Exactly solvable pieces for the mixed-spin (1/2, 5/2) Heisenberg model on a modulated square lattice, J = (−2/3, 1, 1/3, 1/3)

Spins 1/2 (A sites) and 5/2 (B sites) sit on an infinite square lattice with a periodic pattern of couplings. Its 2D cell has four sites (A1, A2, B1, B2), and A2(0,−1) is A2 shifted by (0,−1) cells. Each cell's eight bonds form four symmetry classes:
class 1, J₁ = −2/3: A1–A2, A1–A2(0,−1) (making chains)
class 2, J₂ = 1: A1–B1, A2–B2(1,0) (making dimers)
class 3, J₃ = 1/3: B1–B2, B1–B2(0,−1) (making chains)
class 4, J₄ = 1/3: A1–B1(1,0), A2–B2 (making dimers)
H = Σ J Sᵢ·Sⱼ counts each bond once, with ħ = 1. Bound the ground-state energy per site, e.

Decimal bounds are rounded outwards (lower ones down, upper ones up). Gaps and percentages come from the printed numbers.

Let cₖ be the mean of ⟨S·S⟩ over class k. The classes have 1/2, 1/2, 1/2 and 1/2 bonds per site, so e = −(1/3)c₁ + (1/2)c₂ + (1/6)c₃ + (1/6)c₄. An operator inequality on a small piece, averaged over its symmetry copies, constrains c₁, c₂, c₃ and c₄ in any state. Minimizing e under such constraints gives a lower bound. A piece's sites are numbered as listed, and a sum of spins shares its letter with its quantum number.

Single bonds allow −3/4 ≤ c₁ ≤ 1/4 for spins 1/2 and 1/2, −7/4 ≤ c₂, c₄ ≤ 5/4 for spins 1/2 and 5/2 and −35/4 ≤ c₃ ≤ 25/4 for spins 5/2 and 5/2, so e ≥ −65/24, with the optimum c = (1/4, −7/4, −35/4, −7/4).

Stars.
(a) On the two-arm star {A1, B1, B1(1,0)}, K = S₂+S₃ and T = S₁+K give S₁·K = (1/2)T(T+1) − (1/2)K(K+1) − 3/8, with minimum −3 at (K, T) = (5, 9/2) (next −5/2 at (4, 7/2), then −2 at (3, 5/2)). Its bonds 1–2 (class 2) and 1–3 (class 4) give c₂ + c₄ ≥ −3, which the last optimum's −7/2 violates.
(b) On the three-arm star {B1, A1, B2, B2(0,−1)}, K = S₂+S₃+S₄ and T = S₁+K give S₁·K = (1/2)T(T+1) − (1/2)K(K+1) − 35/8, with minimum −65/4 at (K, T) = (11/2, 3) (next −55/4 at (9/2, 2), then −49/4 at (11/2, 4)). Its bonds 1–2 (class 2) and 1–3, 1–4 (class 3) give c₂ + 2c₃ ≥ −65/4, which the last optimum's −77/4 violates.
By c₁ ≤ 1/4, c₂ ≥ −7/4, (a) and (b), e = (1/3)(−c₁) + (1/4)c₂ + (1/6)(c₂ + c₄) + (1/12)(c₂ + 2c₃) ≥ −1/12 − 7/16 − 1/2 − 65/48 = −19/8, now at c = (1/4, −7/4, −29/4, −5/4).

Complete multipartite pieces gain nothing, as c = (1/4, −7/4, −29/4, −5/4) still satisfies the one inequality kept for these pieces: c₁ + c₂ + c₃ + c₄ ≥ −12, from equal weights on the square {A1, B2, A2, B1} (opposite corners first).

Trial states give upper bounds.
Put A2 and B1 down and A1 and B2 up in every cell. Then 2 of 2, 2 of 2, 2 of 2 and 2 of 2 bonds are antiparallel, so c = (−1/4, −5/4, −25/4, −5/4) and e ≤ −43/24 < −1.7916.
On each antiparallel bond of class 2, 3 or 4, with i up and j down, now apply exp(−2iθ SˣᵢSʸⱼ), and write s = sin θ, u = cos θ. These gates commute, and a partner of spin S shortens a site's mean spin by u^(2S). Summing 2S over a site's partners gives m = 10 (A1, A2) and 12 (B1, B2). With g = uᵐ⁻¹, a gated bond's ⟨S·S⟩ is multiplied by gᵢgⱼ + s(gᵢ + gⱼ), and any other's by u^(2S) for each partner that its ends don't share:
  c₁ = −(1/4)u²⁰
  c₂ = −(5/4)u²⁰ − (5/4)su⁹ − (5/4)su¹¹
  c₃ = −(25/4)u²² − (25/2)su¹¹
  c₄ = −(5/4)u²⁰ − (5/4)su⁹ − (5/4)su¹¹
At s = 0.09, c ≈ (−0.2305, −1.3684, −6.7909, −1.3684) and e ≤ −1.9672.

Each row keeps the pieces above it, except in the last column. Gaps run from the exact fractions above to the −1.9672 of the gated state, relative to its magnitude.
pieces added | inequalities kept for these pieces (the strongest for each left side) | e ≥ | gap | e ≥ from these and single bonds
single bonds | 8 | −2.7084 | 38% | −2.7084
stars | 15 | −2.3750 | 21% | −2.3750
complete multipartite pieces | 1 | −2.3750 | 21% | −2.7084
Of the inequalities kept in all rows together, 13 aren't printed above, as no bound in the table needs them.

So −2.3750 ≤ e ≤ −1.9672. The gated state leaves slack 0.4805 in c₁ ≤ 1/4, 0.3816 in c₂ ≥ −7/4, 0.2632 in (a) and 1.2998 in (b). Multiplied by 1/3, 1/4, 1/6 and 1/12, that is 39%, 23%, 11% and 27% of the gap of 0.4078. With e ≤ −1.9672, single bonds and the lettered inequalities force c₂ ≤ −0.571; −7.840 ≤ c₃ ≤ −4.803; c₄ ≤ 1.197.